Temple and Schur bounds for Fe₄ as a cubane

Sites 1, 2, 4 are Fe²⁺ (s = 2); site 3 is Fe³⁺ (s = 5/2). H = Σ J Sᵢ·Sⱼ over 6 bonds (model values, cm⁻¹):
J = 7 on 1–2
J = 6 on 2–4
J = 4 on 1–4
J = −4 on 1–3, 2–3, 3–4
Bound E(S), the lowest energy of total spin S, and find the ground state's spin.

Bounds are rounded outwards (lower ones down, upper ones up), and the squared elements w and the terms of Schur's sum are rounded up. Errors and differences come from the printed numbers.

With S(…) summing spins, H is H₀ = 4 S₁·S₄ + 6 S(1,4)·S₂ − 4 S(1,2,4)·S₃ plus V = S₁·S₂. If S(1,4) and S(1,2,4) have spins a and b, H₀ has Kambe's levels ε = −a(a+1) + 5 b(b+1) − 2 S(S+1) − 24.5. Also S₁·S₂ ≥ −2×(2 + 1) = −6.

By Weyl, a sector's nth level is at least its nth ε − 6; ρ is this bound for n = 2. Its first Kambe state has ⟨H⟩ = η ≥ E, where each bond of V adds J × projection factors × the dot product of the groups it joins. V's squared elements w to other states follow from 6j symbols, and only nonzero ones are listed. Temple gives E ≥ η − Σw/(ρ − η) if η < ρ. The Schur complement gives E ≥ L if L < ρ and Σ w/(ε − 6 − L) ≤ η − L.

S = 9/2, 15 multiplets: (a, b) = (4, 2) at ε = −64, (3, 2) at −56, (2, 2) at −50, (1, 2) at −46, …
  η = −64 + 1×(1/2)×(−10) = −69, and ρ = −62.
  To (3, 2) at −56: w < 1.286
  Temple: E ≥ −69 − 1.286/7 ≥ −69.184.
  Schur: L = −69.18 works, as 1.286/7.18 ≤ 0.1792 ≤ 0.18.

S = 7/2, 18 multiplets: (a, b) = (3, 1) at ε = −58, (2, 1) at −52, (1, 1) at −48, (4, 2) at −46, …
  η = −58 + 1×(1/2)×(−8) = −62, and ρ = −58.
  To (2, 1) at −52: w = 8/5 = 1.6
  Temple: E ≥ −62 − 1.6/4 ≥ −62.400.
  Schur: L = −62.367 works, as 1.6/4.367 ≤ 0.3664 ≤ 0.367.

S = 11/2, 10 multiplets: (a, b) = (4, 3) at ε = −56, (3, 3) at −48, (2, 3) at −42, (1, 3) at −38, …
  η = −56 + 1×(1/2)×(−7) = −59.5, and ρ = −54.
  To (3, 3) at −48: w < 2.679
  Temple: E ≥ −59.5 − 2.679/5.5 ≥ −59.988.
  Schur: L = −59.951 works, as 2.679/5.951 ≤ 0.4502 ≤ 0.451.

Diagonalization certifies −69.129974 ≤ E(9/2) ≤ −69.129973. Errors from that upper end, relative to η − E ≈ −69 + 69.129973 = 0.129973, with Schur and Ritz keeping the lowest Kambe states exactly:
  Weyl: ≥ −70 (669%)
  Temple: ≥ −69.184 (42%)
  1 state: ≥ −69.18 (38%), ≤ −69 (100%)
  2 states: ≥ −69.13096 (0.76%), ≤ −69.1269 (2.4%)
  3 states: ≥ −69.129991 (0.014%), ≤ −69.129915 (0.045%)
Second-order perturbation theory, −69 − 1.286/8 ≈ −69.161, is too low by 24% of η − E.

For other spins Weyl gives E(5/2) ≥ −54 from (2, 0), E(13/2) ≥ −48 from (4, 4), E(3/2) ≥ −40 from (3, 1), and no less for the rest. So S = 9/2 is lowest, by between −62.367 + 69.129973 = 6.762973 and −62 + 69.129974 = 7.129974 cm⁻¹.